Bounds on the addition energy of a nine-site piece of the triangular lattice in the Hubbard model

The sites, with one orbital each, lie on a triangular grid:

 1   2
   3   4   5   6
         7   8
           9

The 14 nearest-neighbour bonds are 1–2–3–4–5–6, 7–8–9, 1–3, 2–4, 4–7, 5–7, 5–8, 6–8 and 7–9. The Hamiltonian is H = −t Σ hᵢⱼ + Σ εᵢnᵢ + U Σ nᵢ↑nᵢ↓, where hᵢⱼ = Σσ (c†ᵢσ cⱼσ + h.c.) hops along a bond. Here t = 1 and U = 6, so energies are in units of t. The site energy εᵢ is 2 on site 4, and 0 elsewhere.

E(N) is the lowest energy of this finite lattice model with N electrons and any spin. We bound Δ = E(9) + E(7) − 2E(8).

Bounds are rounded outwards (lower ones down, upper ones up). Differences and percentages come from the printed numbers.

The one-electron levels are −3.1814, −2.2675, −0.6180, 0, 0.8492, 1, 1.4521, 1.6180 and 3.1476, so eight free electrons close a shell below a gap of 0.8492. Site by site, the frontier orbitals are (0.38, 0, 0, −0.38, −0.38, 0.38, −0.38, 0.38, 0.38) at 0 and (0.76, −0.32, −0.32, −0.16, 0.23, −0.21, 0.23, −0.05, −0.21) at 0.8492.

energy | N = 7 | N = 8 | N = 9 | second difference
free electrons | −12.1338 | −12.1338 | −11.2846 | 0.8492
least interaction energy | 0 | 0 | 0 | 0
best determinant found (upper bounds) | −5.863 | −4.028 | −1.517 | 0.676
Lanczos vector (upper bounds) | −7.249 | −5.226 | −2.534 | 0.669

The Lanczos vectors have spins 1/2, 0 and 1/2. To prove Δ > 0, lower bounds on E(7) and E(9) must add up to more than 2×(−5.226) = −10.452. For each N we minimize ⟨H⟩ over moments for which ⟨A†B⟩ is a positive semidefinite matrix and ⟨A†(Σnᵢ − N)⟩ = 0, averaging over the four permutations of the sites that preserve H, and verify the dual solution in interval arithmetic. For N = 7 and 9 every multiplet has a member with total Sᶻ = ½, so that is fixed too. Rung 0 draws A and B from 1, cᵢσ, nᵢ, nᵢ↑nᵢ↓, cᵢ↑cᵢ↓ and the spins Sᵢ, and each later rung adds a family, all together with adjoints, spin-rotated images and i ↔ j.

rung | added | most moments | seconds | E(7) ≥ | E(8) ≥ | E(9) ≥ | Δ ≥ | Δ ≤
0 | – | 256 | 0.1 | −12.113 | −11.963 | −10.644 | −12.305 | 14.143
1 | nᵢ↓cᵢ↑ on the 9 sites | 364 | 0.2 | −8.383 | −6.936 | −4.301 | −2.232 | 4.089
2 | Sᶻᵢcⱼ↑ + S⁻ᵢcⱼ↓ on the 14 bonds | 948 | 1 | −7.730 | −5.945 | −3.128 | −0.406 | 2.107
3 | Sᶻᵢcₖ↑ + S⁻ᵢcₖ↓ on the 11 pairs i, k two bonds apart | 1713 | 4.8 | −7.560 | −5.729 | −2.956 | −0.064 | 1.675
4 | three-site density matrices, ρ ⪰ 0 on the 21 connected triples | 2965 | 26 | −7.492 | −5.658 | −2.897 | 0.063 | 1.533
5 | Sᶻᵢ(nⱼ↓ − ½)cⱼ↑ + S⁻ᵢ(nⱼ↑ − ½)cⱼ↓ on the 14 bonds | 3840 | 54 | −7.396 | −5.487 | −2.701 | 0.355 | 1.191

Rung 4 is the first to prove Δ > 0. By the last, eight electrons are favoured over both 7 and 9 for every chemical potential between −5.226 + 7.396 = 2.170 and −2.701 + 5.226 = 2.525. The last brackets on the three energies are 0.147, 0.261 and 0.167 wide, which makes that on Δ 0.836 wide, or 125% of the trial states' |Δ|.

Rung 4 gives these bounds when it is told less about the sector.

rung 4 with | E(7) ≥ | E(8) ≥ | E(9) ≥ | Δ ≥ | Δ ≤
no condition on Sᶻ | −7.540 | −5.658 | −2.931 | −0.019 | 1.533
only ⟨Σnᵢ⟩ = N | −7.541 | −5.658 | −2.932 | −0.021 | 1.533

These are some of the last rung's uncertified moments, with the symmetry-averaged trial states' in brackets.

moment | N = 7 | N = 8 | N = 9
⟨n₁⟩ | 0.867 (0.910) | 0.980 (0.989) | 0.993 (0.978)
⟨n₂⟩ | 0.735 (0.755) | 0.868 (0.838) | 1.033 (1.043)
⟨n₄⟩ | 0.507 (0.487) | 0.602 (0.582) | 0.846 (0.851)
⟨n₅⟩ | 0.811 (0.812) | 0.913 (0.930) | 1.024 (1.029)
⟨n₆⟩ | 0.890 (0.887) | 0.962 (0.967) | 1.016 (1.008)
⟨n₈⟩ | 0.752 (0.694) | 0.932 (0.959) | 1.016 (1.010)
Σ⟨nᵢ↑nᵢ↓⟩ | 0.359 (0.367) | 0.480 (0.508) | 0.714 (0.696)

Around other electron numbers, rung 3 gives:

N | E(N) ≥ | E(N) ≤ | Δ ≥ | trial Δ | Δ ≤
4 | −9.155 | −9.121 | – | – | –
5 | −9.295 | −9.214 | 0.476 | 0.713 | 0.875
6 | −8.797 | −8.594 | 0.333 | 0.725 | 1.131
7 | −7.560 | −7.249 | −0.028 | 0.678 | 1.300
8 | −5.729 | −5.226 | −0.064 | 0.669 | 1.675
9 | −2.956 | −2.534 | 0.724 | 1.759 | 2.603
10 | 1.385 | 1.917 | −0.085 | 0.821 | 1.885
11 | 6.705 | 7.189 | −0.280 | 0.630 | 1.598
12 | 12.713 | 13.091 | – | – | –